Casimir bounds for Cr₇Fe as a cubane with a dangling site on each vertex

Sites 1, 2, 3, 5, 6, 7, 8 are Cr³⁺ (s = 3/2); site 4 is Fe³⁺ (s = 5/2). H = Σ J Sᵢ·Sⱼ over 10 bonds (model values, cm⁻¹):
J = 20 on 1–2, 1–3, 2–3
J = 12 on 1–4, 2–4, 3–4
J = 10 on 1–5, 2–6, 3–7, 4–8
Bound E₀, the lowest of its 98,304 energies, by splitting H into solvable pieces.

Bounds are rounded outwards (lower ones down, upper ones up). Gaps, the slack and its shares come from the printed numbers.

If H is a sum of pieces, E₀ is at least the sum of their lowest eigenvalues. S(A) sums the spins on the sites A, so S(A)² = Σ s(s+1) + 2Σ Sᵢ·Sⱼ. Two such spins of sizes a and b, coupled to c (written a ⊗ b → c), have S(A)·S(B) = [c(c+1) − a(a+1) − b(b+1)]/2. Images are under the 6 symmetries generated by (2 3)(6 7) and (1 2)(5 6).

Minimizing each bond, E₀ ≥ −3×20×(3/2)×(3/2 + 1) − 3×12×(3/2)×(5/2 + 1) − 3×10×(3/2)×(3/2 + 1) − 10×(3/2)×(5/2 + 1) = −579. That would need S₁·S(2,3,4,5) = −3×3.75 − 5.25 = −16.5, below its minimum −12.

A star is a site with some of its neighbours. A linear program shares the couplings among stars:
  10 S₁·S(2,3,4,5) ≥ −10×(3/2)×(7 + 1) = −120; likewise S₂·S(1,3,4,6) and S₃·S(1,2,4,7)
  2 S₄·S(1,2,3,8) ≥ −2×(5/2)×(6 + 1) = −35
  8 S₄·S₈ ≥ −8×(3/2)×(5/2 + 1) = −42
Pairs in several pieces get their full J: 2×10 = 20 on 1–2; 10 + 2 = 12 on 1–4; 8 + 2 = 10 on 4–8 (and pairs equivalent by symmetry). So E₀ ≥ −3×120 − 35 − 42 = −437. No weights do better: ⟨Sᵢ·Sⱼ⟩ = −2.25 on 1–2, 1–3, 2–3; −49/12 on 1–4, 2–4, 3–4; −41/12 on 1–5, 2–6, 3–7; −5.25 on 4–8 obeys all such inequalities at this energy. But it makes S(1,2,3,4)² = 20 + 2×(−3×2.25 − 3×49/12) = −18, below its minimum 0.

Adding triangles and tetrahedra:
  6 S(1,2,3,4)² ≥ 0
  4 S(1,2,3)² ≥ 4×(1/2)×(3/2) = 3
  10 S₁·S₅ ≥ −10×(3/2)×(3/2 + 1) = −37.5; likewise S₂·S₆ and S₃·S₇
  10 S₄·S₈ ≥ −10×(3/2)×(5/2 + 1) = −52.5
Pairs in several pieces get their full J: 12 + 8 = 20 on 1–2 (and pairs equivalent by symmetry). Subtract the squares' s(s+1) terms, 30×3.75 + 6×8.75 = 165. So E₀ ≥ 3 − 3×37.5 − 52.5 − 165 = −327. Bicliques such as S(1,2)·S(3,4) gain nothing.

S(A)², S(B)² and S(A)·S(B) commute, so mixed pieces are solvable too, bonded or not:
  (87/20) S₁·S(2,3,4,5,8) + (37/40) S(2,3,4,5,8)² is least at 3/2 ⊗ 7/2 → 2: (87/20)×(−27/4) + (37/40)×(63/4) = −2367/160 [3 images]
  (17/20) S₁·S(2,3,4,5) + (3/20) S(2,3,4,5)² is least at 3/2 ⊗ 4 → 5/2: (17/20)×(−15/2) + (3/20)×20 = −27/8 [3 images]
  −(9/20) S(4,8)·S(5,6,7) + (7/20) S(4,8)² + (1/8) S(5,6,7)² is least at 1 ⊗ 3/2 → 5/2: −(9/20)×(3/2) + (7/20)×2 + (1/8)×(15/4) = 79/160
  −(17/10) S₅·S(2,3,4,8) + (5/8) S(2,3,4,8)² is least at 3/2 ⊗ 2 → 7/2: −(17/10)×3 + (5/8)×6 = −27/20 [3 images]
  −(1/4) S₁·S(6,7,8) + (3/40) S(6,7,8)² is least at 3/2 ⊗ 5/2 → 4: −(1/4)×(15/4) + (3/40)×(35/4) = −9/32 [3 images]
  −(1/5) S(1,5)·S(6,7) + (12/5) S(1,5)² is least at 0 ⊗ 3 → 3: −(1/5)×0 + (12/5)×0 = 0 [3 images]
  −(103/10) S₈·S(1,2,3) + (31/10) S(1,2,3)² is least at 3/2 ⊗ 3/2 → 3: −(103/10)×(9/4) + (31/10)×(15/4) = −231/20
Pairs in several pieces get their full J: 31/5 + 2×87/20 + 37/20 + 5/4 + 2×17/20 + 3/10 = 20 on 1–2; 87/20 + 2×37/20 + 2×5/4 + 17/20 + 2×3/10 = 12 on 1–4; 24/5 + 87/20 + 17/20 = 10 on 1–5; 37/20 + 3/10 − 1/5 − 1/4 − 17/10 = 0 on 1–6; 87/20 + 2×37/20 + 2×5/4 − 1/4 − 103/10 = 0 on 1–8; 37/20 + 3/10 − 9/20 − 17/10 = 0 on 4–5; 3×37/20 + 3×5/4 + 7/10 = 10 on 4–8; 1/4 + 3/20 − 2×1/5 = 0 on 5–6; 37/20 + 2×3/20 − 9/20 − 17/10 = 0 on 5–8 (and pairs equivalent by symmetry). Subtract the squares' s(s+1) terms, (1727/40)×(15/4) + (109/20)×(35/4) = 6707/32. So E₀ ≥ −3×2367/160 − 3×27/8 + 79/160 − 3×27/20 − 3×9/32 − 231/20 − 6707/32 = −5601/20.

Any state's mean energy bounds E₀ from above. A collinear state with 3, 4, 5, 6 down frustrates 1–2, 3–4 and gives −4×45 − 37.5 − 3×22.5 + 2×45 = −195. In a coupled state Sᵢ acts as gᵢS(A) (projection theorem), with g = 1 at first. Joining A to B adds the energy K times the product S(A)·S(B), where K = Σ J gᵢgⱼ over the bonds between them:
  Align S(1,8) to 3: g = 1/2.
  Align S(2,7) to 3: g = 1/2.
  Align S(3,6) to 3: g = 1/2.
  Align S(4,5) to 4: g = 3/8 for s = 3/2 and 5/8 for s = 5/2.
  S(1,8) with S(4,5), 3 ⊗ 4 → 1: product (2 − 12 − 20)/2 = −15, K = 12×(1/2)×(5/8) + 10×(3/8)×(1/2) + 10×(1/2)×(5/8) = 8.75, energy −131.25.
  S(2,7) with S(3,6), 3 ⊗ 3 → 0: product (0 − 12 − 12)/2 = −12, K = 20×(1/2)×(1/2) + 2×10×(1/2)×(1/2) = 10, energy −120.
So E₀ ≤ −131.25 − 120 = −251.25, with S = 1 carried by S(1,4,5,8).

method | certified E₀ | relative gap to −262.03
10 bonds | ≥ −579.00 | 121%
+ 44 stars | ≥ −437.00 | 67%
+ 5 triangles and tetrahedra | ≥ −327.00 | 25%
+ 3 bicliques | ≥ −327.00 | 25%
17 pieces as above | ≥ −280.05 | 6.9%
best mixed pieces found (0.1 s) | ≥ −279.67 | 6.7%
SDP, ⟨O†O⟩ ≥ 0 for O linear in the spins (9 moments, <0.1 s) | ≥ −313.79 | 20%
SDP, O quadratic (100 moments, <0.1 s) | ≥ −266.14 | 1.6%
collinear | ≤ −195.00 | 26%
coupled | ≤ −251.25 | 4.1%
matrix-product state (43 multiplets kept, S = 1, 0.7 s) | ≤ −262.03 | 0

Uncertified ⟨Sᵢ·Sⱼ⟩, averaged over images, in the matrix-product state (coupled state in brackets): −1.04 (−1.00) on 1–2, −1.55 (−1.56) on 1–4, −3.12 (−2.94) on 1–5, −5.06 (−4.69) on 4–8. The last split's slack, −262.03 + 280.05 = 18.02, divides among its pieces by how far their means in that state (from unrounded correlations) exceed their minima:
piece | mean | minimum | share with images
−0.2 S(1,5)·S(6,7) + 2.4 S(1,5)² | 3.12 | 0 | 52%
−10.3 S₈·S(1,2,3) + 3.1 S(1,2,3)² | −8.4 | −11.55 | 17%
4.35 S₁·S(2,3,4,5,8) + 0.925 S(2,3,4,5,8)² | −14.12 | −2367/160 | 11%
−1.7 S₅·S(2,3,4,8) + 0.625 S(2,3,4,8)² | −0.70 | −1.35 | 11%
0.85 S₁·S(2,3,4,5) + 0.15 S(2,3,4,5)² | −3.08 | −3.375 | 5%
−0.25 S₁·S(6,7,8) + 0.075 S(6,7,8)² | −0.17 | −9/32 | 2%
−0.45 S(4,8)·S(5,6,7) + 0.35 S(4,8)² + 0.125 S(5,6,7)² | 0.80 | 79/160 | 2%